Coupled CH₃ and CD₃ tops in 2,3-dimethylthiophene

In 2,3-dimethylthiophene (SMILES Cc1ccsc1C), top 1 is a CH₃ on C and top 2 a CD₃ on C, with top 1 nearer to the S atom. Let φᵢ be top i's angle from the potential's minimum, right-handed about the bond that points out to it. With pᵢ = −i∂/∂φᵢ, yᵢ = 1 − cos 3φᵢ and sᵢ = sin 3φᵢ, the model on the torus is, in cm⁻¹,

H = 5.37p₁² + 2.76p₂² + 0.07p₁p₂ + 64y₁ + 30y₂ + 5y₁y₂ + 8s₁s₂.

The potential was fitted to MP2/def2-TZVP energies of relaxed structures (rms error 7 cm⁻¹), and the kinetic terms come from the moments of inertia; the rounded numbers define H. Each pᵢ is conserved modulo 3. Let E(σ₁,σ₂) be the lowest level with pᵢ ≡ σᵢ, and bound E(0,0), E(1,0), E(0,1), E(1,1) and E(1,−1) well enough to order them. All claims are about this model, not about experiment.

Bounds, including derived ones and the separated tops' levels, are rounded outwards (lower ones down, upper ones up), unless marked ≈. The percentage comes from the printed numbers.

First separate the tops, using 0.07p₁p₂ ≥ −0.035(p₁² + p₂²), 5y₁y₂ ≥ 0 and 8s₁s₂ ≥ −4(s₁² + s₂²). Then H ≥ h₁ + h₂, with h₁ = 5.335p₁² + 64y₁ − 4s₁² and h₂ = 2.725p₂² + 30y₂ − 4s₂². Plane waves with a bounded tail give their two lowest levels from below: h₁ has 33.954 and 102.186 for σ = 0, and 34.561 and 93.556 for σ = ±1; h₂ has 15.65 and 48.603 for σ = 0, and 16.04 and 43.751 for σ = ±1. The sum of the two tops' lowest levels bounds a sector's lowest level. The smaller sum with one top excited, β, bounds its next level.

sector | separable bound | β
(0,0) | 49.604 | 82.557
(1,0) | 50.211 | 83.164
(0,1) | 49.994 | 77.705
(1,1) | 50.601 | 78.312
(1,−1) | 50.601 | 78.312

Against the upper bound E(0,0) ≤ 53.3784302 found below, this is 3.77 too low (7.1% of E(0,0), in 300 ms), whereas the product state closest to the last Ritz vector below gives E(0,0) ≤ 53.456, 0.078 higher. Switching on one coupling at a time (uncertified), 0.07p₁p₂ moves the level by −0.00032 and leaves a slack of 0.19; 5y₁y₂ moves the level by 0.54 and leaves a slack of 0.54; 8s₁s₂ moves the level by −0.087 and leaves a slack of 3.0.

In waves with pᵢ = σᵢ + 3kᵢ, the diagonal is the kinetic energy plus 99, and the elements for a step in (p₁, p₂) are −34.5 for ±(3, 0), −17.5 for ±(0, 3), −0.75 for ±(3, 3) and 3.25 for ±(3, −3). Keep |kᵢ| ≤ M. The Ritz vector's mean and variance, evaluated exactly, go into Temple's inequality with β. In the table it first beats the separable bound at M = 2, where it is 53.3989 − 8.1507/(82.557 − 53.3989) ≈ 53.119 for E(0,0). Differences between sectors are taken before the levels' bounds are rounded.

M | E(0,0) | E(1,0) − E(0,0) | E(0,1) − E(0,0) | E(1,1) − E(1,−1) | time
1 | [42, 56] | [−16, 15] | [−18, 15] | [−24, 24] | 8 ms
2 | [53.11, 53.40] | [0.01, 0.88] | [−0.07, 0.64] | [−0.8, 0.8] | 20 ms
3 | [53.3770, 53.3785] | [0.5622, 0.5681] | [0.3393, 0.3432] | [−0.006, 0.007] | 40 ms
4 | [53.3784278, 53.3784302] | [0.56650, 0.56652] | [0.34164, 0.34166] | [0.000839, 0.000868] | 50 ms
5 | [53.3784301, 53.3784302] | [0.56651, 0.56652] | [0.34165, 0.34166] | [0.00085344, 0.00085347] | 70 ms

The sign of E(1,0) − E(0,0) is fixed at M = 2, the sign of E(0,1) − E(0,0) is fixed at M = 3 and the sign of E(1,1) − E(1,−1) is fixed at M = 4. The last row's bounds also put E(1,0) − E(0,1) in [0.22485, 0.22486] and E(1,−1) − E(1,0) in [0.34362, 0.34363], so the order in 2,3-dimethylthiophene is E(0,0) < E(0,1) < E(1,0) < E(1,−1) < E(1,1). The splitting E(1,0) − E(0,0) is 16.983 to 16.984 GHz. For independent tops the splittings would add; here the mean of E(1,±1) departs from that by an amount in [0.00239, 0.00240]. Alone, and uncertified, 0.07p₁p₂ would make E(1,1) − E(1,−1) equal to 0.00085, and 8s₁s₂ to −1.0×10⁻⁶.

Gaps and ratios use the printed bounds unless stated. Intermediate decimals and uncertified values are each rounded from full precision. The conclusions use the row M = 5.